Nucleation of superconductivity in a film in a stepped magnetic field

The linearized Ginzburg–Landau operator H = −∂²/∂x² + (−i∂/∂y − A(x))² acts in the continuum strip, with ∂ψ/∂x = 0 at x = 0 and ∂ψ/∂x = 0 at x = 2. The field B = A′ is 1 for 0 < x < 1 and 2 for 1 < x < 2, and A(0) = 0. Enclose E, the bottom of the spectrum.

Bounds are rounded outwards (lower ones down, upper ones up), and the least values of G and the parabolas' minima are rounded down. Gaps come from the printed numbers.

Here A = x and 2x − 1 in turn. For ψ = e^(iky)f(x), the potential for f is (A − k)², with lowest level E(k).

From above, take f = 12 − x − x² on 0 < x < 2.
x | ∫f² | ∫f′² | ∫Af² | ∫A²f²
0 to 1 | 3751/30 | 13/3 | 3529/60 | 3977/105
1 to 2 | 2041/30 | 49/3 | 1879/15 | 52837/210
The best k is ⟨A⟩ ≈ 0.95347, with energy 0.1070 + 1.4994 − 0.9091, so E ≤ 0.698.

At k = 0.8, for any continuous F, expanding ∫(f′ + Ff)² ≥ 0 bounds E(k) by the least of G = F′ − F² + (A − 0.8)².
x | F | G | least
0 to 0.25 | 0.12x | 0.76 − 1.6x + 0.9856x² | 0.421
0.25 to 0.5 | −0.06 + 0.36x | 0.9964 − 1.5568x + 0.8704x² | 0.435
0.5 to 0.75 | −0.12 + 0.48x | 1.1056 − 1.4848x + 0.7696x² | 0.424
0.75 to 1 | −0.15 + 0.52x | 1.1375 − 1.444x + 0.7296x² | 0.423
1 to 1.25 | −0.15 + 0.52x | 3.7375 − 7.044x + 3.7296x² | 0.423
1.25 to 1.5 | 0.25 + 0.2x | 3.3775 − 7.3x + 3.96x² | 0.440
1.5 to 1.75 | 1.63 − 0.72x | −0.1369 − 4.8528x + 3.4816x² | 0.417
1.75 to 2 | 4.43 − 2.32x | −18.7049 + 13.3552x − 1.3824x² | 0.433
The boundary terms have the right sign, as F(0) = 0 ≥ 0 and F(2) = −0.21 ≤ 0, so E(0.8) ≥ 0.417, against an uncertified estimate of 0.664.

A ranges from 0 to 3, and beyond those k the potential only rises. In between, E(k) − k² is a minimum of functions linear in k, so it's concave and lies above its chords. Fine step potentials bound E(k) at each node:
k | E(k) ≥ | parabola below E back to the last node (rounded) | its minimum
0 | 1.089 | – | –
0.6 | 0.692 | k² − 1.2617k + 1.0890 | 0.692 at 0.6
0.8 | 0.663 | k² − 1.5450k + 1.2590 | 0.662 at 0.77
0.88 | 0.663 | k² − 1.6800k + 1.3670 | 0.661 at 0.840
1 | 0.672 | k² − 1.8050k + 1.4770 | 0.662 at 0.90
1.4 | 0.753 | k² − 2.1975k + 1.8695 | 0.662 at 1.10
1.8 | 0.869 | k² − 2.9100k + 2.8670 | 0.749 at 1.46
3 | 1.932 | k² − 3.9142k + 4.6745 | 0.844 at 1.96
The weakest stretch, 0.8 to 0.88, gives E ≥ 0.661.

Finite elements at k = 0.844 give E ≤ 0.66324. Adding nodes where the bound is weakest, with each E(k) bounded to five places:
nodes | weakest k | lower | gap/max abs(B) | seconds
2 | 1.36 | −0.8 | 0.73 | 0.05
4 | 1.83 | 0.567 | 0.048 | 0.08
7 | 0.88 | 0.6578 | 0.0027 | 0.1
11 | 0.83 | 0.66304 | 1.0e-4 | 0.2
12 | 0.84 | 0.66311 | 6.5e-5 | 0.2
With 12 nodes, the parabolas stay above the unrounded upper bound outside [0.6, 1], so any minimizing k lies there.

At k = 0.844, ⟨x⟩ ≈ 0.73, ⟨(A − k)²⟩ ≈ 0.482 and E″ ≈ 0.86, and the regions hold 0.7115 and 0.2885 of the state (uncertified). The commutator bound H ≥ B ≥ 1 is false here, as it omits a boundary term.